The hyperfine ground state of a copper complex with 12 nuclei

A spin 1/2, S₁, has H = Σ A S₁·I (model values, MHz) with 1 × ⁶³Cu (I = 3/2, A = 50), 2 × ¹⁴N (I = 1, A = 30), 4 × ¹H (I = 1/2, A = 12), 2 × ³¹P (I = 1/2, A = 4), 1 × ³¹P (I = 1/2, A = 2) and 2 × ¹⁴N (I = 1, A = −20). Bound the lowest energy E₀.

Bounds are rounded outwards (lower ones down, upper ones up), term by term in the sums for δ. Errors come from the printed bounds.

E₀ is at least the sum of the minima of H's parts, and for spins a ≤ b a dot product lies between −a(b+1) and ab. Nucleus by nucleus, E₀ ≥ −50×(1/2)×(3/2 + 1) − 2×30×(1/2)×(1 + 1) − 4×12×(1/2)×(1/2 + 1) − 2×4×(1/2)×(1/2 + 1) − 2×(1/2)×(1/2 + 1) − 2×20×(1/2)×1 = −186.

Call the groups' total spins S₂ to S₇. A star of bonds has no sign problem, so by Perron–Frobenius the ground state has each at its largest size, K = 3/2 for S₂, 2×1 = 2 for S₃, 4×1/2 = 2 for S₄, 2×1/2 = 1 for S₅, 1/2 for S₆ and 2×1 = 2 for S₇. Lieb–Mattis gives its total spin, S = |3/2 + 2 + 2 + 1 + 1/2 − 2 − 1/2| = 9/2. The collinear state gives E₀ ≤ −(1/2)×(50×3/2 + 30×2 + 12×2 + 4×1 + 2×1/2 + 20×2) = −102, and group by group E₀ ≥ −50×(1/2)×(3/2 + 1) − 30×(1/2)×(2 + 1) − 12×(1/2)×(2 + 1) − 4×(1/2)×(1 + 1) − 2×(1/2)×(1/2 + 1) − 20×(1/2)×2 = −151.

Slice the couplings into nested layers, each with one coupling to a sum of spins S(…):
  20 S₁·S₂ ≥ −20×(1/2)×(3/2 + 1) = −25
  18 S₁·S(2,3) ≥ −18×(1/2)×(7/2 + 1) = −40.5
  8 S₁·S(2,3,4) ≥ −8×(1/2)×(11/2 + 1) = −26
  2 S₁·S(2,3,4,5) ≥ −2×(1/2)×(13/2 + 1) = −7.5
  2 S₁·S(2…6) ≥ −2×(1/2)×(7 + 1) = −8
  −20 S₁·S₇ ≥ −20×(1/2)×2 = −20
So E₀ ≥ −127.

The negative couplings give at least −20, and the positive ones can be treated better. For spin 1/2 and A > 0 the ground state has every group up and the central spin down, mixed with single flip-flops. Its energy is −ΣAK/2 − δ, where the secular equation reads δ = Σ A²K/(2ΣAK + 2δ − A). Here 2ΣAK = 328 and A²K = 50²×3/2 = 3750, 30²×2 = 1800, 12²×2 = 288, 4²×1 = 16, 2²×1/2 = 2. The right side falls with δ, so upper and lower bounds alternate, starting from half the largest A:
  δ ≤ 25 gives δ ≥ 3750/328 + 1800/348 + 288/366 + 16/374 + 2/376 ≥ 11.43 + 5.17 + 0.78 + 0.04 + 0.005 = 17.425
  δ ≥ 17.425 gives δ ≤ 3750/312.85 + 1800/332.85 + 288/350.85 + 16/358.85 + 2/360.85 ≤ 11.99 + 5.41 + 0.83 + 0.05 + 0.006 = 18.286
  δ ≤ 18.286 gives δ ≥ 3750/314.572 + 1800/334.572 + 288/352.572 + 16/360.572 + 2/362.572 ≥ 11.92 + 5.38 + 0.816 + 0.044 + 0.005 = 18.165
  δ ≥ 18.165 gives δ ≤ 3750/314.33 + 1800/334.33 + 288/352.33 + 16/360.33 + 2/362.33 ≤ 11.931 + 5.384 + 0.818 + 0.045 + 0.006 = 18.184
So E₀ ≥ −20 − (328/4 + 18.184) = −120.184.

From above, couple spins of sizes a and b to c (a ⊗ b → c), step by step. In a coupled state Sᵢ acts as gᵢS(X) (projection theorem), with g = 1 at first. Joining X to Y adds the energy G times the product S(X)·S(Y), where G = Σ A gᵢgⱼ over the bonds between them:
  Align S(1,7) to 5/2: g = 1/5 for spin 1/2 and 4/5 for spin 2, inner bonds −20×1 = −20.
  Align S(2,3,4) to 11/2: g = 3/11 for spin 3/2 and 4/11 for spin 2.
  Align S(5,6) to 3/2: g = 1/3 for spin 1/2 and 2/3 for spin 1.
  S(1,7) with S(2,3,4), 5/2 ⊗ 11/2 → 3: product (12 − 8.75 − 35.75)/2 = −16.25, G = 50×(1/5)×(3/11) + 30×(1/5)×(4/11) + 12×(1/5)×(4/11) = 318/55, energy −2067/22; g scales by (8.75 − 16.25)/12 = −5/8 and 13/8.
  S(1,2,3,4,7) with S(5,6), 3 ⊗ 3/2 → 9/2: product (24.75 − 12 − 3.75)/2 = 4.5, G = 4×(−1/8)×(2/3) + 2×(−1/8)×(1/3) = −5/12, energy −1.875.
So E₀ ≤ −20 − 2067/22 − 1.875 = −10193/88, with S = 9/2.

Diagonalizing 265 states certifies −119.46 ≤ E₀ ≤ −119.45 MHz. Measured from the upper end, and relative to the 17.45 that it gains below the collinear state, the errors are 381% for nuclei, 181% for groups, 43% for layers, 4.2% for δ and 21% for the coupled state. At total Sᶻ = 9/2, ⟨Sᶻ⟩ ≈ −0.368 for S₁, 1.269 for S₂, 1.777 for S₃, 1.898 for S₄, 0.988 for S₅, 0.498 for S₆ and −1.563 for S₇, which add up to it apart from rounding.